Bounds on the magnetization curve of the spin-1/2 Heisenberg antiferromagnet on a modulated body-centred cubic lattice, J = (1/4, 1/2, 1/2, 1)

Spins 1/2 sit on an infinite body-centred cubic lattice with a periodic pattern of couplings. Its 3D cell has four sites (A1, A2, B, C), and B(1,1,1) is B shifted by (1,1,1) cells. Each cell's 16 bonds form four symmetry classes:
class 1, J₁ = 1/4: A1–B, A1–B(1,1,1), A2–B, A2–B(0,1,0) (making sheets)
class 2, J₂ = 1/2: A1–C, A1–C(1,1,1), A2–C, A2–C(0,1,0) (making sheets)
class 3, J₃ = 1/2: A1–C(0,0,1), A1–C(0,1,1), A2–C(−1,0,0), A2–C(0,1,1) (making sheets)
class 4, J₄ = 1: A1–B(1,0,0), A1–B(1,1,0), A2–B(0,0,−1), A2–B(1,1,0) (making sheets)
H = Σ J Sᵢ·Sⱼ − h Σ Sᶻᵢ counts each bond once, with ħ = 1. Bound the ground-state energy per site e at every h ≥ 0, and the field h* at which all spins become polarized.

Decimal bounds and ranges are rounded outwards (lower ends down, upper ends up). Gaps and the trial energy's size come from the rounded bounds.

Let c₁, c₂, c₃, c₄ be the mean of ⟨S·S⟩ over each class, and m that of ⟨Sᶻ⟩, which by site letter is m = (1/2)m(A) + (1/4)m(B) + (1/4)m(C). Then e = (1/4)c₁ + (1/2)c₂ + (1/2)c₃ + c₄ − hm. A piece with total spin T has Tᶻ ≤ T, so any rising line under its levels, plotted against T, is an operator inequality in Tᶻ. Averaged over the piece's symmetry copies, it holds for these means in any state. S₁, S₂, … are a piece's spins as listed, and a sum of spins shares its letter with its quantum number.

The bond A1–B has levels −3/4, 1/4 at T = 0, 1, so c₁ ≥ max[−3/4, m(A) + m(B) − 3/4].
The bond A1–C likewise gives c₂ ≥ max[−3/4, m(A) + m(C) − 3/4].
The bond A1–C(0,0,1) likewise gives c₃ ≥ max[−3/4, m(A) + m(C) − 3/4].
The bond A1–B(1,0,0) likewise gives c₄ ≥ max[−3/4, m(A) + m(B) − 3/4].
(a) On the complete bipartite graph of 2 + 3 sites {B, C(−1,0,0), A2, A1(−1,0,0), A2(−1,−1,0)}, K = S₁+S₂, L = S₃+S₄+S₅ and T = K+L give K·L = (1/2)T(T+1) − (1/2)L(L+1) − (1/2)K(K+1). Its lowest level for each T is −5/2, −1, 3/2 at T = 1/2, 3/2, 5/2, and Tᶻ averages to 3m(A) + m(B) + m(C). So
  c₁ + 2c₂ + c₃ + 2c₄ ≥ max[−5/2, (9/2)m(A) + (3/2)m(B) + (3/2)m(C) − 13/4, (15/2)m(A) + (5/2)m(B) + (5/2)m(C) − 19/4].
(b) On the four-arm star {B, A1(−1,0,0), A2(0,0,1), A1(−1,−1,0), A2(−1,−1,0)}, K = S₂+S₃+S₄+S₅ and T = S₁+K give S₁·K = (1/2)T(T+1) − (1/2)K(K+1) − 3/8. Its lowest level for each T is −1, −3/2, 1 at T = 1/2, 3/2, 5/2, and Tᶻ averages to 4m(A) + m(B). So
  4c₄ ≥ max[−3/2, 10m(A) + (5/2)m(B) − 21/4].
(c) On the six-arm star {A1, C, B(1,0,0), C(0,0,1), B(1,1,0), C(0,1,1), C(1,1,1)}, K = S₂+…+S₇ and T = S₁+K give S₁·K = (1/2)T(T+1) − (1/2)K(K+1) − 3/8. Its lowest level for each T is −1, −3/2, −2, 3/2 at T = 1/2, 3/2, 5/2, 7/2, and Tᶻ averages to m(A) + 2m(B) + 4m(C). So
  2c₂ + 2c₃ + 2c₄ ≥ max[−2, (7/2)m(A) + 7m(B) + 14m(C) − 43/4].
(d) On the eight-arm star {B, A1, A2, A1(−1,0,0), A2(0,−1,0), A2(0,0,1), A1(−1,−1,0), A2(−1,−1,0), A1(−1,−1,−1)}, K = S₂+…+S₉ and T = S₁+K give S₁·K = (1/2)T(T+1) − (1/2)K(K+1) − 3/8. Its lowest level for each T is −1, −3/2, −2, −5/2, 2 at T = 1/2, 3/2, 5/2, 7/2, 9/2, and Tᶻ averages to 8m(A) + m(B). So
  4c₁ + 4c₄ ≥ max[−5/2, 36m(A) + (9/2)m(B) − 73/4].

Minimizing e under these, with c₁ ≤ 1/4, c₂ ≤ 1/4, c₃ ≤ 1/4, c₄ ≤ 1/4, |m(A)| ≤ 1/2, |m(B)| ≤ 1/2 and |m(C)| ≤ 1/2, gives a broken line:
h | optimal c₁, c₂, c₃, c₄ | optimal m(A), m(B), m(C) | e ≥
0 to 2 | −1/4, −5/16, −5/16, −3/8 | 0, 3/8, 7/16 | −3/4 − (13/64)h
2 to 4 | −5/16, −11/32, −11/32, −5/16 | 0, 7/16, 13/32 | −47/64 − (27/128)h
4 to 24/5 | −5/16, 7/64, 7/64, −5/16 | 23/64, 5/64, 1/2 | −9/32 − (83/256)h
above 24/5 | 1/4, 1/4, 1/4, 1/4 | 1/2, 1/2, 1/2 | 9/16 − (1/2)h
As e is concave in h, and its slope is at least −1/2, only the corners need proof, each by a positive combination of the inequalities:
  h = 0: e = (1/4)c₄ + (1/2)(c₂ + c₃ + c₄) + (1/4)(c₁ + c₄) ≥ −3/32 − 1/2 − 5/32 = −3/4
  h = 2: e = (1/4)(c₂ − m(A) − m(C)) + (1/4)(c₃ − m(A) − m(C)) + (1/2)(c₄ − m(A) − m(B)) + (1/4)(c₂ + c₃ + c₄) + (1/4)(c₁ + c₄) ≥ −3/16 − 3/16 − 3/8 − 1/4 − 5/32 = −37/32
  h = 4: e = (1/8)(c₁ − m(A) − m(B)) + (1/2)(c₂ − m(A) − m(C)) + (1/2)(c₃ − m(A) − m(C)) + (7/8)(c₄ − m(A) − m(B)) + (1/8)(c₁ + c₄) ≥ −3/32 − 3/8 − 3/8 − 21/32 − 5/64 = −101/64
  h = 24/5: e = (1/4)(−m(C)) + (3/20)(c₁ − m(A) − m(B)) + (3/10)(c₂ − m(A) − m(C)) + (2/5)(c₃ − m(A) − m(C)) + (4/5)(c₄ − m(A) − m(B)) + (1/20)(2c₁ + 4c₂ + 2c₃ + 4c₄ − 15m(A) − 5m(B) − 5m(C)) ≥ −1/8 − 9/80 − 9/40 − 3/10 − 3/5 − 19/40 = −147/80

Trial states give upper bounds. In the cone state the spins have azimuth 0° at A1, 0° at A2, 180° at B, 180° at C in every cell, and one polar angle θ. So e ≤ −(9/16) sin²θ + (9/16) cos²θ − (1/2)h cos θ, which is least at cos θ = (2/9)h, up to 1.
State 1 has A1 and A2 down and the rest up: c₁ = −1/4, c₂ = −1/4, c₃ = −1/4, c₄ = −1/4 and m = 0, so e ≤ −9/16.
State 2 has all spins up: c₁ = 1/4, c₂ = 1/4, c₃ = 1/4, c₄ = 1/4 and m = 1/2, so e ≤ 9/16 − (1/2)h.

The pieces are added one at a time below. Gaps are relative to 0.562, the size of the trial energy at h = 0. The last column is what the inequalities allow once e is at most the trial energy, before that is rounded.
h | e ≥ from bonds | with (a) | with (b) | with (c) | with (d) | e ≤ | gap | m over its saturated value
0 | −1.688 | −1.188 | −1.000 | −0.875 | −0.750 | −0.562 (state 1) | 33% | ≤ 0.51
1 | −1.688 | −1.188 | −1.094 | −0.985 | −0.954 | −0.618 (cone) | 60% | ≤ 0.65
2 | −1.688 | −1.313 | −1.250 | −1.184 | −1.157 | −0.784 (cone) | 66% | 0.03 to 0.76
3 | −1.688 | −1.438 | −1.417 | −1.385 | −1.368 | −1.062 (cone) | 54% | 0.20 to 0.87
4 | −1.688 | −1.605 | −1.594 | −1.594 | −1.579 | −1.451 (cone) | 23% | 0.35 to 0.97

Above h = 24/5 the lower bound equals the polarized state's energy, so h* ≤ 24/5. The cone is lower than that state up to h = 9/2. Small tilts εu, with u = −4, −4, 5, 3 on A1, A2, B, C, do better. As Σ(uᵢ − uⱼ)² is 324, 196, 196 and 324 by class, they change a cell's energy by ε²/2 times hΣSᵢuᵢ² − ΣJSᵢSⱼ(uᵢ − uⱼ)² = 33h − 601/4, which is negative for h < 601/132. So 4.553 ≤ h* ≤ 4.800.